The anatomy of a DQG certificate for 1,2-difluoroethane (FCH₂CH₂F), (10e, 10o)

The model geometry is C2h, with these bond lengths in Å: C1–F1, C2–F2 1.37; C1–C2 1.53; C1–H1, C1–H2, C2–H3, C2–H4 1.09. Angles: F1–C1–C2 109°, H1–C1–C2 111°. Dihedrals: H1–C1–C2–F2 −62°, F1–C1–C2–F2 180°. H is the Coulomb Hamiltonian of 10 electrons in the 10 natural orbitals of a ¹Ag CASSCF/cc-pVDZ solution, with 12 inner orbitals (5 ag, 1 bg, 1 au, 5 bu) kept full. This finite model is defined by its integrals in double precision, and its lower bounds say nothing about the continuum.

Orbitals (C2h labels; main atomic weights):
1 (ag): σ(C–C, C–H); C 2s 51%, H 1s 31%
2 (bu): σ(C–H); H 1s 42%, C 2s 29%
3 (au): σ(C–H); C 2p 61%, H 1s 38%
4 (bg): σ(C–H); H 1s 50%, C 2p 48%
5 (ag): σ(C1–C2); C 2p 80%, H 1s 17%
6 (bu): σ*(C1–C2); C 2p 57%, C 2s 37%
7 (au): σ*(C–H); H 1s 60%, C 2p 32%
8 (bg): σ*(C–H); H 1s 48%, C 2p 46%
9 (ag): σ*(C–H); H 1s 48%, C 2s 26%
10 (bu): σ*(C–H); H 1s 55%, C 2p 24%

The determinant Φ with occupations |2222200000⟩ lies at −276.9389 hartree. E is H's lowest singlet eigenvalue, in millihartree (mEh) from there, and −E will be called the correlation energy. Which spin and symmetry blocks of the D, Q and G conditions carry the lower bound, and which squares hold its slack?

Energy bounds are rounded outwards (lower ones down, upper ones up). The gaps and percentages that follow come from the printed numbers, except the channels' shares in Φ and Ψ, which are rounded to add up to 100%.

⟨H⟩ is linear in the one- and two-electron density matrices (the moments), so its minimum under conditions that every state obeys is a lower bound, here certified in interval arithmetic. The minimizing moments are called the optimum. With annihilators a, occupations n = a†a and their total N, ⟨B†B⟩ ≥ 0 for any linear combination B of monomials aa (D), a†a† (Q) or a†a (G). For aaa (T1) or a†aa (T2), the three-electron terms cancel in ⟨B†B + BB†⟩ ≥ 0. T2′ is ⟨B†B + CC†⟩ ≥ 0, where C is of type a†aa and B adds single annihilators to it. The moments are spin-invariant, and obey the sum rules ⟨X(N − 10)⟩ = ⟨XS_z⟩ = 0 for X = 1 or a†a. So the 10 electrons form 15 singlet and 30 triplet pairs, as do the 10 holes. The singlet operators are P(p,q) = (a_p↑a_q↓ + a_q↑a_p↓)/√2, P(p,p) = a_p↑a_p↓ and C(p,q) = (a†_p↑a_q↑ + a†_p↓a_q↓)/√2, and the triplets are represented by R(p,q) = a_p↑a_q↑ and M(p,q) = a†_p↑a_q↓. Each condition thus splits into a singlet and a triplet channel, which are matrices with a row for each operator.

Full CI (4,936 ¹Ag functions) gives a state Ψ with the leading weights |2222200000⟩ 0.950, |2211201100⟩ 0.0044, |2222020000⟩ 0.0039, |1222120000⟩ 0.0025, |2122100011⟩ 0.0021, |2121200101⟩ 0.0019 and occupations 1.985, 1.982, 1.979, 1.977, 1.975, 0.022, 0.021, 0.020, 0.020, 0.020. Ψ proves E ≤ −101.213 and is numerically exact, so a lower bound's gap to that is its own slack. DQG gives E ≥ −112.85 in 0.9 s, a gap of 11.637 mEh, or 11% of the correlation energy.

The multipliers found write H − L = Σ w B†B, with L the bound and w ≥ 0 in mEh, up to the sum rules and the spin average. So in Φ the squares add up to −L = 112.85 mEh. These are the largest, with the leading terms of each normalized B (all such details are uncertified).
block | terms of B that annihilate Φ | its other terms | w | ⟨B†B⟩ in Φ | product
G singlet Ag | 0.46 C(3,7) + 0.46 C(4,8) + 0.43 C(2,10) + … | −0.10 C(5,5) + 0.08 C(8,4) + 0.08 C(4,4) + 0.07 C(7,3) + 0.06 C(10,2) + … | 1207 | 0.020 | 24.1
G singlet Bu | 0.39 C(5,6) + 0.32 C(9,10) + 0.30 C(10,9) + … | 0.06 C(6,5) − 0.04 C(8,3) − 0.04 C(9,2) − 0.03 C(6,1) − 0.03 C(7,4) + … | 2036 | 0.0094 | 19.1
G singlet Bu | 0.45 C(4,7) + 0.44 C(3,8) + 0.42 C(2,9) + … | −0.06 C(6,5) + 0.05 C(7,4) + 0.05 C(9,2) + 0.05 C(8,3) + 0.05 C(10,5) + … | 955 | 0.017 | 16.2
G triplet Bu | 0.45 M(5,6) − 0.36 M(3,8) − 0.36 M(1,6) + … | −0.06 M(6,5) + 0.06 M(7,4) + 0.05 M(8,3) + 0.04 M(6,1) + 0.04 M(10,5) + … | 508 | 0.014 | 7.11
That is 59% of the sum.

In Ψ they add up to the gap, and the bound would be exact if every B annihilated Ψ. These are the largest there.
block | terms of B that annihilate Φ | its other terms | w | ⟨B†B⟩ in Ψ | product
G singlet Au | 0.53 C(3,5) + 0.39 C(4,6) − 0.38 C(8,6) + … | −0.03 C(7,5) + 0.02 C(7,1) + 0.02 C(8,2) − 0.02 C(10,4) + … | 232 | 0.0035 | 0.812
G singlet Bg | 0.43 C(5,4) − 0.41 C(4,5) − 0.38 C(6,7) + … | none above 0.01 | 172 | 0.0033 | 0.568
G singlet Ag | 0.57 C(1,5) − 0.46 C(6,6) − 0.30 C(2,10) + … | −0.23 C(5,5) + 0.16 C(2,2) + 0.11 C(4,4) − 0.10 C(1,1) + 0.06 C(3,3) + … | 607 | 0.00085 | 0.516
G singlet Bu | 0.39 C(5,6) + 0.32 C(9,10) + 0.30 C(10,9) + … | 0.06 C(6,5) − 0.04 C(8,3) − 0.04 C(9,2) − 0.03 C(6,1) − 0.03 C(7,4) + … | 2036 | 0.00023 | 0.468
That is 20% of the sum.

Each channel's share of those two sums, over all its squares before rounding, and the bound without it:
channel | rows | in Φ | in Ψ | E ≥ without it | factor on the gap
D singlet | 55 | 7% | 5% | −115.32 | ×1.21
D triplet | 45 | < 1% | 8% | −113.04 | ×1.02
Q singlet | 55 | 10% | 9% | −116.31 | ×1.30
Q triplet | 45 | < 1% | 1% | −112.86 | ×1.00
G singlet | 100 | 64% | 57% | −1093 | ×85.2
G triplet | 100 | 19% | 20% | −128.0 | ×2.30

Without the G singlet, the optimum violates G, for example on orbitals 9, 10 [σ*(C–H)]. Take B₁ = a†₁₀↑a₉↑ and B₂ = a†₁₀↓a₉↓.
rounded mean of | Ψ | optimum
B₁†B₁ = n₉↑(1−n₁₀↑) = n₉↑ − n₉↑n₁₀↑ | 0.010 | −0.029
B₂†B₂ = n₉↓(1−n₁₀↓) = n₉↓ − n₉↓n₁₀↓ | 0.010 | −0.029
B₁†B₂ = a†₉↑a₁₀↑a†₁₀↓a₉↓ = −a†₉↑a†₁₀↓a₁₀↑a₉↓ | 0.003 | −0.253
The last column's −0.029 for B₁ is already impossible, and the cross term makes it worse. For B = B₁ + B₂, ⟨B†B⟩ = −0.029 − 0.029 − 2×0.253 = −0.564, against 0.026 in Ψ.

Without the G triplet, the optimum violates G, for example on orbitals 7, 8 [σ*(C–H)]. Take B₁ = a†₈↑a₇↓ and B₂ = a†₇↑a₈↓.
rounded mean of | Ψ | optimum
B₁†B₁ = n₇↓(1−n₈↑) = n₇↓ − n₇↓n₈↑ | 0.008 | 0.002
B₂†B₂ = (1−n₇↑)n₈↓ = n₈↓ − n₇↑n₈↓ | 0.007 | 0.001
B₁†B₂ = a†₇↓a₈↑a†₇↑a₈↓ = −a†₇↑a†₇↓a₈↓a₈↑ | −0.003 | −0.007
In the last column the cross term's size exceeds the Cauchy–Schwarz limit √(0.002×0.001) = 0.001. For B = B₁ + B₂, ⟨B†B⟩ = 0.002 + 0.001 − 2×0.007 = −0.011, against 0.009 in Ψ.

Without the Q singlet, the optimum violates Q, for example on orbitals 1 [σ(C–C, C–H)], 5 [σ(C1–C2)] and 6 [σ*(C1–C2)]. Take B₁ = a†₆↑a†₆↓, B₂ = a†₅↑a†₅↓ and B₃ = a†₁↑a†₁↓.
rounded mean of | Ψ | optimum
B₁†B₁ = (1−n₆↑)(1−n₆↓) = 1 − n₆↑ − n₆↓ + n₆↑n₆↓ | 0.9856 | 0.9855
B₂†B₂ = (1−n₅↑)(1−n₅↓) = 1 − n₅↑ − n₅↓ + n₅↑n₅↓ | 0.0059 | 0.0042
B₃†B₃ = (1−n₁↑)(1−n₁↓) = 1 − n₁↑ − n₁↓ + n₁↑n₁↓ | 0.0015 | 0.0008
B₁†B₂ = a₆↓a₆↑a†₅↑a†₅↓ = a†₅↑a†₅↓a₆↓a₆↑ | −0.0632 | −0.0737
B₁†B₃ = a₆↓a₆↑a†₁↑a†₁↓ = a†₁↑a†₁↓a₆↓a₆↑ | −0.0265 | −0.0456
B₂†B₃ = a₅↓a₅↑a†₁↑a†₁↓ = a†₁↑a†₁↓a₅↓a₅↑ | 0.0022 | 0.0002
For B = B₁ + 6B₂ + 6B₃, the last column gives ⟨B†B⟩ = 0.9855 + 36×0.0042 + 36×0.0008 − 12×0.0737 − 12×0.0456 + 72×0.0002 = −0.2517, against 0.3340 in Ψ.

Without the D singlet, the optimum violates D, for example on orbitals 5 [σ(C1–C2)], 6 [σ*(C1–C2)] and 9 [σ*(C–H)]. Take B₁ = a₅↓a₅↑, B₂ = a₆↓a₆↑ and B₃ = a₉↓a₉↑.
rounded mean of | Ψ | optimum
B₁†B₁ = n₅↑n₅↓ | 0.9808 | 0.9818
B₂†B₂ = n₆↑n₆↓ | 0.0075 | 0.0087
B₃†B₃ = n₉↑n₉↓ | 0.0028 | 0.0019
B₁†B₂ = a†₅↑a†₅↓a₆↓a₆↑ | −0.0632 | −0.0730
B₁†B₃ = a†₅↑a†₅↓a₉↓a₉↑ | −0.0186 | −0.0220
B₂†B₃ = a†₆↑a†₆↓a₉↓a₉↑ | 0.0009 | −0.0059
For B = B₁ + 6B₂ + 7B₃, the last column gives ⟨B†B⟩ = 0.9818 + 36×0.0087 + 49×0.0019 − 12×0.0730 − 14×0.0220 − 84×0.0059 = −0.2915, against 0.4448 in Ψ.

Dropping a single symmetry block of G gives these lower bounds, and factors on the gap.
symmetry | rows | singlet | triplet
Ag | 26 | −261.7 (×13.8) | −117.46 (×1.40)
Bg | 24 | −128.0 (×2.30) | −114.14 (×1.11)
Au | 24 | −132.5 (×2.69) | −114.21 (×1.12)
Bu | 26 | −1009 (×78.0) | −125.6 (×2.10)

Adding three-index channels to DQG, one at a time:
added | rows | E ≥ | gap closed | seconds
T1 doublet | 330 | −104.34 | 73% | 2.2
T1 quartet | 120 | −110.68 | 19% | 1.1
T2′ doublet | 1010 | −101.436 | 98% | 14
T2′ quartet | 450 | −104.48 | 72% | 3.0
all four | 1910 | −101.436 | 98% | 17